Ground-state bootstrap of a double well coupled to a harmonic mode

On the whole of ℝ², with ħ = 1, H = ½(p_x² + p_y²) + V and
  V = (x² − 1)² − 0.5x + (y − x²)².
Bound the ground energy E₀ on both sides.

Bounds, including derived ones, are rounded outwards (lower ones down, upper ones up). Widths and growth factors come from the printed numbers, and keep two significant digits.

Expanded, V = 2x⁴ − 2x²y − 2x² + y² − 0.5x + 1. The partial derivatives of V are
  V_x = 8x³ − 4xy − 4x − 0.5
  V_y = −2x² + 2y
Stationarity, ⟨[H, O]⟩ = 0, gives
  O = xp_x: ⟨p_x²⟩ = 8⟨x⁴⟩ − 4⟨x²y⟩ − 4⟨x²⟩ − 0.5⟨x⟩
  O = yp_y: ⟨p_y²⟩ = −2⟨x²y⟩ + 2⟨y²⟩
  O = p_x: 8⟨x³⟩ − 4⟨xy⟩ − 4⟨x⟩ − 0.5 = 0
  O = p_y: −2⟨x²⟩ + 2⟨y⟩ = 0
So E₀ = ⟨ε⟩, with ε = 6x⁴ − 5x²y − 4x² + 2y² − 0.75x + 1.

Every state has ⟨O†O⟩ ≥ 0, and the ground state also has ⟨O†[H, O]⟩ ≥ 0, as O cannot lower its energy. For O = ∂_x + W, with a polynomial W, these are ⟨P⟩ ≥ 0 and ⟨N⟩ ≥ 0, where
  P = xV_x + W² − W_x, N = ½V_xx − 2WV_x + 0.5|∇W|², and likewise in the other variables.

From below:
  O = ∂_x − 0.4 + 0.4x − 0.1y + 0.5x²: P₁ = 8.25x⁴ + 0.4x³ − 4.1x²y − 4.24x² − 0.08xy + 0.01y² − 1.82x + 0.08y − 0.24
  O = ∂_y + 1.4y − 1.4x²: P₂ = 1.96x⁴ − 5.92x²y + 3.96y² − 1.4
  ε − 0.5P₁ − 0.5P₂ = 0.895x⁴ − 0.2x³ + 0.01x²y − 1.88x² + 0.04xy + 0.015y² + 0.16x − 0.04y + 1.82
This equals 0.73 + vᵀGv, where the positive pivots of G's Gaussian elimination show that it is a sum of squares:
  v = (y, x², x, 1), G = [0.015, 0.005, 0.02, −0.02; 0.005, 0.895, −0.1, −0.964; 0.02, −0.1, 0.048, 0.08; −0.02, −0.964, 0.08, 1.09], pivots ≈ 0.015, 0.89, 0.0086, 0.031
Hence E₀ ≥ 0.73.

Give weight 1 to x and weight 2 to y and each momentum. Both conditions, for all O up to a total weight, and stationarity, for products of two such O, form a semidefinite program in the moments. Its least and greatest ⟨H⟩ bound E₀, and its duals are checked exactly. The width between the bounds is relative to the zero-point energy, E₀ − min V ≈ 2.19.

constraints | free moments | lower | upper | width | seconds
⟨V⟩ with position moments only | 8 | −0.5148 | none | — | 0.007
weight 2, without ⟨O†[H, O]⟩ ≥ 0 | 6 | 0.81 | none | — | 0.008
weight 2 (6 operators) | 7 | 0.81 | 2.37 | 0.71 | 0.02
weight 3 (10 operators) | 15 | 1.640 | 1.95 | 0.14 | 0.03
weight 4 (20 operators) | 24 | 1.67985 | 1.6833 | 0.0016 | 0.08
weight 5 (30 operators) | 42 | 1.680154 | 1.680194 | 1.8×10⁻⁵ | 0.2
weight 6 (50 operators) | 55 | 1.68016881 | 1.68016896 | 6.8×10⁻⁸ | 1

Trial states give E₀ ≤ 1.776 (Hartree product) and E₀ ≤ 1.68016889 (44 oscillator states a variable). The bootstrap's upper bound passes the first at weight 4.

With constraints left out at weight 4, each bound's distance from the opposite end of the best interval, [1.68016881, 1.68016889], grows by the factor in brackets:

restriction | lower | upper
momenta appear in no product | 1.623 (×180) | 2.33 (×210)
no product of two momenta | 1.6767 (×11) | 1.711 (×9.8)
⟨O†[H, O]⟩ ≥ 0 only to weight 3, stationarity kept | 1.667 (×41) | 1.94 (×83)
⟨O†O⟩ only to weight 3 | 1.6718 (×26) | 1.727 (×15)
no O of weight 4 acts on x | 1.642 (×120) | 1.93 (×80)

The same constraints bound other means. The further columns are uncertified.

mean of | certified at weight 4 | a loose optimum at weight 2, without ⟨O†[H, O]⟩ ≥ 0 | Hartree product state
x | [0.4259, 0.4323] | 0.047 | 0.35
y | [0.5600, 0.5634] | 1.05 | 0.49
x² | [0.5600, 0.5634] | 1.05 | 0.49
y² | [0.7522, 0.7563] | 1.47 | 0.59
xy | [0.3399, 0.3440] | 0.12 | 0.17
x⁴ | [0.6503, 0.6555] | 1.12 | 0.50
p_x² | [1.016, 1.027] | 0.24 | 0.92

The covariance of x and y is in [0.0963, 0.1055], so they are correlated. The variance of y is at least 0.434, so the dipole sum rule makes its polarizability at least 4 × 0.434² ≥ 0.753. The harmonic approximation min V + ½Σω, with min V ≈ −0.515 and ω ≈ 0.99, 4.40, gives 2.18, which is provably too high.